Local energies of the spin-½ Ising dimerized J₁–J₂ chain with a field along x

Each cell n ∈ ℤ has spins aₙ and bₙ of length ½ (ħ = 1), and

H = Σₙ [aᶻₙbᶻₙ + 1.5 bᶻₙaᶻₙ₊₁ + 0.75 (aᶻₙaᶻₙ₊₁ + bᶻₙbᶻₙ₊₁) − 0.75 (aˣₙ + bˣₙ)].

Bound the ground-state energy per cell, e, by Barta's inequality with Jastrow functions.

Bounds are rounded outwards (lower ones down, upper ones and ⟨H⟩ up), but a fraction's decimal after ≈ is rounded to the nearest. Gaps come from the printed bounds.

No off-diagonal element in the z basis is positive. The ground state is then nonnegative, so for any ψ > 0, e is an average of the local energy Hψ/ψ per cell over configurations, and at least its minimum. A pattern lists the sites in the order a₁, b₁, a₂, … and repeats.

For ψ = 1 the local energy is 0.25 on ↑↑, −1 on ↑↓, −0.75 on ↑↑↑↓, −1.25 on ↑↑↓↓, −13/12 on ↑↑↓↑↑↓ and −7/6 on ↑↑↓↑↓↓, and a search of all patterns finds nothing lower than −1.25.

For ψ = Πₙ u^(2 aᶻₙbᶻₙ), lowering aᶻₙ multiplies ψ by u^(−2bᶻₙ); lowering bᶻₙ, by u^(−2aᶻₙ) (with the values before the move).

pattern | local energy | at u = 7/6
↑↑ | 1 − 0.75u⁻¹ | 0.3571
↑↓ | −0.25 − 0.75u | −1.1250
↑↑↑↓ | −0.375(u⁻¹ + u) | −0.7589
↑↑↓↓ | −0.5 − 0.75u⁻¹ | −1.1429
↑↑↓↑↑↓ | −1/3 − 0.25u⁻¹ − 0.5u | −1.1310
↑↑↓↑↓↓ | −5/12 − 0.5u⁻¹ − 0.25u | −1.1369

Each piece of the local energy depends on at most three consecutive spins, so a configuration is a path through overlapping words, and the lowest is a cycle. The table shows a few, including the lowest from a search of them all, the pattern ↑↑↓↓, so e ≥ −8/7 ≈ −1.1429.

For ψ = Πₙ u^(2 aᶻₙbᶻₙ) v^(2 (aᶻₙaᶻₙ₊₁ + bᶻₙbᶻₙ₊₁)) w^(2 bᶻₙaᶻₙ₊₁), lowering aᶻₙ multiplies ψ by u^(−2bᶻₙ) v^(−2aᶻₙ₋₁ − 2aᶻₙ₊₁) w^(−2bᶻₙ₋₁); lowering bᶻₙ, by u^(−2aᶻₙ) v^(−2bᶻₙ₋₁ − 2bᶻₙ₊₁) w^(−2aᶻₙ₊₁).

pattern | local energy | at u = 5/6, v = 5/6, w = 5/7
↑↑ | 1 − 0.75u⁻¹v⁻²w⁻¹ | −0.8144
↑↓ | −0.25 − 0.75uv⁻²w | −0.8929
↑↑↑↓ | −0.1875(u⁻¹v⁻²w + u⁻¹v²w⁻¹ + uv⁻²w⁻¹ + uv²w) | −0.8427
↑↑↓↓ | −0.5 − 0.75u⁻¹v²w | −0.9464
↑↑↓↑↑↓ | −1/3 − 0.25(u⁻¹w + uw⁻¹ + uv²w) | −0.9426
↑↑↓↑↓↓ | −5/12 − 0.25(u⁻¹w + u⁻¹v²w + uw) | −0.9286

With words of five spins, the search finds no cycle below the pattern ↑↑↓↓, so e ≥ −53/56 ≈ −0.9464.

A matrix-product state of bond dimension 32 gives e ≤ −0.8766. Each row below optimizes one factor for every product of z components of its type and of even degree. Distances count places in the order above. The factors printed above were simplified, so a row of the same type can do better. A gap is the distance to −0.8766 as a fraction of |e| ≈ 0.8766.

products | factors | e ≥ | gap | some lowest patterns | ⟨H⟩ in ψ | time
pairs, distance ≤ 1 | 2 | −1.136 | 30% | ↑↑↓↓, ↑↓↓↑ | −0.757 | 0.01 s
pairs, distance ≤ 2 | 4 | −0.934 | 6.5% | ↑↑, ↓↑, ↑↑↓↓ | −0.8686 | 0.02 s
pairs, distance ≤ 3 | 6 | −0.898 | 2.4% | ↑↑, ↓↑, ↑↑↓↓ | −0.87611 | 0.02 s
pairs, distance ≤ 4 | 8 | −0.894 | 2.0% | ↓↑, ↑↑↓↓, ↑↓↑↓↓↑ | −0.87589 | 0.03 s
pairs, distance ≤ 5 | 10 | −0.891 | 1.6% | ↑↑, ↑↓, ↓↑ | −0.87637 | 0.09 s
pairs, distance ≤ 6 | 12 | −0.890 | 1.5% | ↑↑, ↑↑↓↓, ↑↓↑↓↓↑ | not computed | 0.4 s
degree ≤ 4, distance ≤ 3 | 8 | −0.892 | 1.8% | ↑↑, ↑↓, ↓↑ | −0.87626 | 0.04 s
degree ≤ 4, distance ≤ 4 | 16 | −0.890 | 1.5% | ↑↓, ↓↑, ↑↑↑↑↓↓↓↓ | −0.87618 | 0.1 s

So local energies and that state give −0.890 ≤ e ≤ −0.8766. The lower bound comes from the optimized factors of the row “degree ≤ 4, distance ≤ 4”, by a separate certificate that is not printed. For comparison, locally translation-invariant density matrices on seven spins give e ≥ −0.8789 (0.3 s), a gap of 0.0023, which is 5.8 times narrower than the 0.0134 of local energies. Altogether, with those density matrices, −0.8789 ≤ e ≤ −0.8766.